Glauber dynamics of the Ising ferromagnet on the stack of kagome layers

Every site of the stack of kagome layers (each site has 4 in-plane bonds and 2 interlayer bonds) has a spin + or −. A configuration's weight has a factor 5/4 per in-plane bond with equal spins and 6/5 per interlayer bond with equal spins. At rate 1 each site is redrawn given the rest. Bound the generator's least nonzero decay rate Δ, for all large periodic systems whose sides are multiples of 6 cells.

All bounds and ranges are rounded outwards (lower limits down, upper ones up). The percentage width comes from the printed bounds.

Dobrushin's bound. A one-site difference between two coupled copies heals at rate 1. It spreads to a neighbour no faster than its influence, the total variation by which it changes that neighbour's law. So Δ ≥ 1 − Σ influence. Throughout, outside neighbours are treated as independent, even if shared or adjacent, which only adds cases. A site's law, as one neighbour (the partner) changes, with one row for each value of its odds:
other neighbours | odds +:− without the partner | P(+) if the partner is +, − | influence (decimals rounded up)
in-plane bond (largest only):
in-plane +++, interlayer −− | 3125:2304 | 15625/24841, 625/1201 | 0.1087
in-plane ++−, interlayer ++ | 9:5 | 9/13, 36/61 | 81/793
in-plane ++−, interlayer +− | 5:4 | 25/41, 1/2 | 9/82
in-plane ++−, interlayer −− | 125:144 | 625/1201, 25/61 | 0.1106
in-plane +−−, interlayer ++ | 144:125 | 36/61, 576/1201 | 0.1106
in-plane +−−, interlayer +− | 4:5 | 1/2, 16/41 | 9/82
in-plane +−−, interlayer −− | 5:9 | 25/61, 4/13 | 81/793
in-plane −−−, interlayer ++ | 2304:3125 | 576/1201, 9216/24841 | 0.1087
interlayer bond (largest only):
in-plane ++++, interlayer − | 3125:1536 | 625/881, 15625/24841 | 0.0805
in-plane +++−, interlayer + | 15:8 | 9/13, 25/41 | 44/533
in-plane +++−, interlayer − | 125:96 | 25/41, 625/1201 | 0.0894
in-plane ++−−, interlayer + | 6:5 | 36/61, 1/2 | 11/122
in-plane ++−−, interlayer − | 5:6 | 1/2, 25/61 | 11/122
in-plane +−−−, interlayer + | 96:125 | 576/1201, 16/41 | 0.0894
in-plane +−−−, interlayer − | 8:15 | 16/41, 4/13 | 44/533
in-plane −−−−, interlayer + | 1536:3125 | 9216/24841, 256/881 | 0.0805
With the largest influences rounded up, 1 − (4·0.1106 + 2·11/122) gives Δ ≥ 0.377.

Pairs. Minus the generator is a sum H of projectors hₓ = 1 − (conditional average over site x), which commute unless adjacent, so H² ≥ H + Σ{h,h′} over bonds. Also {h,h′} ≥ −c(h + h′), with c the two sites' maximal correlation given the rest. The largest distinct values:
bond | their odds without each other | joint weights | c²
in-plane | 125:144, 125:144 | [[15625,14400], [14400,20736]] | 0.01222
interlayer | 6:5, 6:5 | [[36,25], [25,25]] | 275²/(61·50·61·50) = 121/14884
So the largest c on each bond equals the largest influence, and this gains nothing on Dobrushin.

Clusters. A semidefinite program shares the products in H² among the bonds and the connected sets of k sites, so that each set's Σb{h,h′} + Σah is ≥ 0 for every boundary. Then Δ ≥ 1 − Σa, summed over the sets that contain a site.
k | shapes | boundary cases | Δ ≥ (each a constant) | Δ ≥ (each a depends on the neighbours) | unknowns in the latter | seconds
2 | 2 | 133 | 0.377 | 0.395 | 44 | 0.1
3 | 4 | 2235 | 0.380 | 0.402 | 241 | 7
Without the positive products of non-neighbours, k = 3 gives 0.401.

Upper bound. Δ ≤ ⟨H²⟩/⟨H⟩ for any test function. Take Σεₓuₓ, with u = 1, −1 on +, − and ε of one sign. With dₓ = hₓuₓ, the ratio is 1 + 2Σ_bonds Re(ε*ε′)⟨dd′⟩/Σ_sites |ε|²⟨d²⟩. Each average lies between its extremes over all boundary conditions of a surrounding patch:
patch | ⟨d²⟩ | ⟨dd′⟩ in-plane | ⟨dd′⟩ interlayer | Δ ≤
12 sites (0.08 s) | 0.897 to 0.94 | −0.0998 to −0.0913 | −0.0809 to −0.0742 | 0.454
14 sites (0.1 s) | 0.904 to 0.938 | −0.0995 to −0.0924 | −0.0808 to −0.0748 | 0.447
20 sites (4 s) | 0.916 to 0.934 | −0.0986 to −0.0943 | −0.0804 to −0.0764 | 0.433
Per cell, the last is 1 + (−12·0.0943 − 6·0.0764)/(3·0.934). So 0.402 ≤ Δ ≤ 0.433, a width of 7.2% of the upper bound.